Bounds on the charge gap of an 11-site piece of the triangular lattice in the Hubbard model

The sites, with one orbital each, lie on a triangular grid:

         1
   2   3
 4       5   6   7
   8   9      10
    11

The 13 nearest-neighbour bonds are 2–3, 5–6–7, 8–9, 1–3, 2–4, 3–5, 4–8, 5–9, 6–10, 7–10, 8–11 and 9–11. The Hamiltonian is H = −t Σ hᵢⱼ + U Σ nᵢ↑nᵢ↓, where hᵢⱼ = Σσ (c†ᵢσ cⱼσ + h.c.) hops along a bond. Here t = 1 and U = 3, so energies are in units of t.

E(N) is the lowest energy of this finite lattice model with N electrons and any spin. We bound Δ = E(12) + E(10) − 2E(11).

Bounds are rounded outwards (lower ones down, upper ones up). Differences and percentages come from the printed numbers.

The one-electron levels are −2.5544, −2.0933, −1.6270, −1.0436, −0.2166, 0.4583, 1 (twice), 1.2455, 1.5913 and 2.2398, so 11 free electrons leave an open shell, with one in the orbital at 0.4583. Site by site, the frontier orbital is (0.39, −0.49, −0.18, 0.40, 0.18, 0.20, −0.14, 0.31, −0.10, −0.14, −0.44) at 0.4583.

energy | N = 10 | N = 11 | N = 12 | second difference
free electrons | −15.0698 | −14.6115 | −14.1532 | 0.0000
least interaction energy | 0 | 0 | 3 | 3
best determinant found (upper bounds) | −8.391 | −6.718 | −4.613 | 0.432
Lanczos vector (upper bounds) | −9.639 | −7.875 | −5.618 | 0.493

The Lanczos vectors have spins 0, 1/2 and 0. To prove Δ > 0, lower bounds on E(10) and E(12) must add up to more than 2×(−7.875) = −15.750. For each N we minimize ⟨H⟩ over moments for which ⟨A†B⟩ is a positive semidefinite matrix and ⟨A†(Σnᵢ − N)⟩ = 0, averaging over the symmetry (7↔10), and verify the dual solution in interval arithmetic. For N = 11 every multiplet has a member with total Sᶻ = ½, so that is fixed too. Rung 0 draws A and B from 1, cᵢσ, nᵢ, nᵢ↑nᵢ↓, cᵢ↑cᵢ↓ and the spins Sᵢ, and each later rung adds a family, all together with adjoints, spin-rotated images and i ↔ j.

rung | added | most moments | seconds | E(10) ≥ | E(11) ≥ | E(12) ≥ | Δ ≥ | Δ ≤
0 | – | 625 | 0.4 | −14.900 | −14.062 | −10.841 | −9.991 | 12.867
1 | nᵢ↓cᵢ↑ on the 11 sites | 899 | 0.8 | −10.490 | −9.088 | −7.079 | −1.819 | 2.919
2 | Sᶻᵢcⱼ↑ + S⁻ᵢcⱼ↓ on the 13 bonds | 2141 | 6.5 | −9.968 | −8.292 | −6.215 | −0.433 | 1.327
3 | c†ⱼ↓cᵢ↑cᵢ↓ on the 13 bonds | 4086 | 25 | −9.933 | −8.252 | −6.161 | −0.344 | 1.247

No rung decides the sign of Δ, which the trial states put at 0.493. The last brackets on the three energies are 0.294, 0.377 and 0.543 wide, which makes that on Δ 1.591 wide, or 323% of the trial states' |Δ|.

Rung 2 gives these bounds when it is told less about the sector.

rung 2 with | E(10) ≥ | E(11) ≥ | E(12) ≥ | Δ ≥ | Δ ≤
no condition on Sᶻ | −9.968 | −8.328 | −6.215 | −0.433 | 1.399
only ⟨Σnᵢ⟩ = N | −9.968 | −8.328 | −6.215 | −0.433 | 1.399

These are some of the last rung's uncertified moments, with the symmetry-averaged trial states' in brackets.

moment | N = 10 | N = 11 | N = 12
⟨n₁⟩ | 0.997 (1.019) | 1.035 (1.044) | 1.121 (1.258)
⟨n₂⟩ | 0.955 (0.948) | 1.030 (1.043) | 1.132 (1.244)
⟨n₃⟩ | 0.990 (1.007) | 1.036 (1.032) | 1.110 (1.152)
⟨n₄⟩ | 0.986 (0.984) | 1.055 (1.085) | 1.139 (1.160)
⟨n₅⟩ | 1.025 (1.056) | 1.068 (1.093) | 1.145 (1.124)
⟨n₆⟩ | 0.839 (0.843) | 0.974 (0.988) | 1.062 (1.062)
⟨n₇⟩ | 0.814 (0.818) | 0.945 (0.898) | 1.040 (0.924)
Σ⟨nᵢ↑nᵢ↓⟩ | 1.147 (1.285) | 1.424 (1.589) | 1.995 (2.236)

Around other electron numbers, rung 2 gives:

N | E(N) ≥ | E(N) ≤ | Δ ≥ | trial Δ | Δ ≤
7 | −11.341 | −11.177 | – | – | –
8 | −11.468 | −11.259 | 0.202 | 0.592 | 1.010
9 | −10.975 | −10.749 | 0.062 | 0.600 | 1.052
10 | −9.968 | −9.639 | 0.011 | 0.654 | 1.312
11 | −8.292 | −7.875 | −0.433 | 0.493 | 1.327
12 | −6.215 | −5.618 | −0.703 | 0.170 | 1.364
13 | −3.647 | −3.191 | −0.622 | 0.330 | 1.242
14 | −0.789 | −0.434 | −0.306 | 0.520 | 1.230
15 | 2.473 | 2.843 | – | – | –